A Delsarte–Yudin test of an eigenspace embedding of the doubly truncated Witt graph as a ground state of 1/(r² + 2) on S⁹⁸

N = 330 classical particles lie on the unit sphere in ℝ⁹⁹, and r is the chord between two. The energy E sums 1/(r² + 2) over all 54285 pairs, and E₀ is its minimum. The candidate is the vertices of the doubly truncated Witt graph, which is distance-regular with intersection array {7, 6, 4, 4; 1, 1, 1, 6}, projected on the eigenspace −3 of its adjacency matrix and normalized.

Bounds are rounded outwards (lower ones down, upper ones up). Unlike other decimals, differences from a bound (also as percentages) use its printed value.

A vertex has 7, 42, 168, 112 others at graph distances 1, 2, 3, 4. The eigenvalue equation for the inner products t_i at distance i reads 7t₁ = −3, 1 + 6t₂ = −3t₁, t₁ + 2t₂ + 4t₃ = −3t₂, t₂ + 2t₃ + 4t₄ = −3t₃, so they are −3/7, 1/21, 1/21, −1/14. Their squares sum to 10/3 over all vertices, which confirms the dimension 330/(10/3) = 99.

With t = x·y = 1 − r²/2, a pair has f(t) = 1/(4 − 2t). The zonal polynomials of S⁹⁸ are P₁ = t, P₂ = (99t² − 1)/98, P₃ = (101t³ − 3t)/98, P₄ = (10403t⁴ − 606t² + 3)/9800, P₅ = (2163t⁵ − 206t³ + 3t)/1960, … Decimals are calculated from unrounded values, and then rounded.
t | partners n | f | P₂ | P₃ | P₄ | P₅
−3/7 | 7 | 7/34 | 421/2401 | −1143/16807 | 2913/117649 | −981/117649
−1/14 | 112 | 7/29 | −97/19208 | 487/268912 | 275/15059072 | −7.3079×10⁻⁵
1/21 | 210 | 21/82 | −19/2401 | −611/453789 | 1633/9529569 | 589/9529569
So E/N = ½ Σ n f = 3325287/80852. The candidate's structure factors S_k = 1 + Σ n P_k are S₁ = 0, S₂ = 0, S₃ = 9595/21609, S₄ = 1.2114, S₅ = 0.94643, so it's a 2-design. Any configuration's S_k are sums of squares, and for h = Σ c_k P_k,
2E/N = 330c₀ − h(1) + Σ n (f − h) + Σ_(k≥1) c_k S_k.
A bound needs h ≤ f and c₁, c₂, … ≥ 0.

Interpolating f at its own −3/7, −3/7, −1/14, −1/14, 1/21, 1/21 gives Newton coefficients 7/34, 49/578, 343/8381, 4802/243049, 0.01011961, 0.0051832146, and h = 0.25063586 + 0.12593554 P₁ + 0.062740165 P₂ + 0.030794225 P₃ + 0.014183297 P₄ + 0.0046967641 P₅. It proves E₀/N ≥ 41.11042, and misses the candidate by (c₃S₃ + c₄S₄ + c₅S₅)/2 ≈ 0.018.

In an ideal 3-design, the 329 partners would have Σt = −1, Σt² = 7/3, Σt³ = −1. Gauss quadrature puts them at the roots of 345t² + 147t − 2, that is at −0.4393, 0.0132, with weights 11.81, 317.19. Let h touch f nearby. The divided differences of f at −1/2, −1/2, 0, 0 are
order 0: 1/5, 1/5, 1/4, 1/4
order 1: 2/25, 1/10, 1/8
order 2: 1/25, 1/20
order 3: 1/50
Newton's products expand as
t + 1/2 = 1/2 + P₁
(t + 1/2)² = 103/396 + P₁ + (98/99) P₂
(t + 1/2)²t = 1/99 + (113/404) P₁ + (98/99) P₂ + (98/101) P₃
So h = 827/3300 + (2537/20200) P₁ + (49/825) P₂ + (49/2525) P₃. The slack f − h = (1/50)(t + 1/2)²t²/(2 − t) is nonnegative on [−1, 1). Hence E₀/N ≥ (330c₀ − h(1))/2 = (330 × 827/3300 − 91/200)/2, and
41.12250 ≤ E₀/N ≤ 41.12808.

These bounds differ by 0.00558, which is 5.5% of the 0.102 saved over random positions. Of the slack, 0.5% comes from t = −3/7, 9.1% from t = −1/14, 13.1% from t = 1/21 and 77.3% from S₃.

Lower degrees give 41.062 (degree 1, contacts at −0.003) and 41.111 (degree 2, contacts at −1, 0.004).